Ground state of 3 logarithmic charges on the interval (0, 1) beside 2 fixed charges

3 classical unit charges move on the interval (0, 1), with the pair energy −ln|x − x′|. Each also has the energy U(x) = −(1/2) ln|x| − 3 ln|x − 1|, from a charge 1/2 fixed at 0 and a charge 3 fixed at 1. Find the lowest energy E₀, and how close small clusters come to it from below.

Bounds are rounded outwards (lower ones down, upper ones up). Gaps come from the printed bounds.

With the order fixed, every term is convex, so the energy lies above its tangent plane and a stationary point is that sector's minimum. Following Stieltjes, let y = Π(x − x_i). The force on x_i from the other mobile charges is y″/(2y′), and must equal U′ = −(1/2)/x − 3/(x − 1). So (x² − x)y″ + (7x − 1)y′ vanishes at all 3 zeros of y, and is a multiple of y. The leading power fixes the factor as 27.

The operator acts as x ↦ 7x − 1, x² ↦ 16x² − 4x, x³ ↦ 27x³ − 9x². Matching powers from the top, each coefficient is the one before times −9/11, −1/5, −1/27, so y is proportional to the shifted Jacobi polynomial 165x³ − 135x² + 27x − 1, with zeros at 0.048, 0.238, 0.532.

The energy needs only symmetric functions. The discriminant Π(x_i − x_j)² is 2⁶·3·5⁻³·7·11⁻⁴, while |y(0)| = 3⁻¹·5⁻¹·11⁻¹ and |y(1)| = 2³·3⁻¹·5⁻¹·7·11⁻¹. So
E₀ = −12 ln 2 + 3 ln 3 + 5 ln 5 − 3.5 ln 7 + 5.5 ln 11,
which lies between 9.402998 and 9.402999.

Cluster bounds, for comparison. Averaging over all subsets of m charges, E is 6/(m(m − 1)) times the mean energy of a subset in the weaker field tU, with t = (m − 1)/2. The same equation gives a subset's minimum. The last column is the gap per pair, relative to the unit coupling.
m | t | polynomial | best positions | minimum | factor | lower bound | gap
2 | 1/2 | 33x² − 18x + 1 | 0.063, 0.483 | 2.82777 | 3 | 8.483 | 31%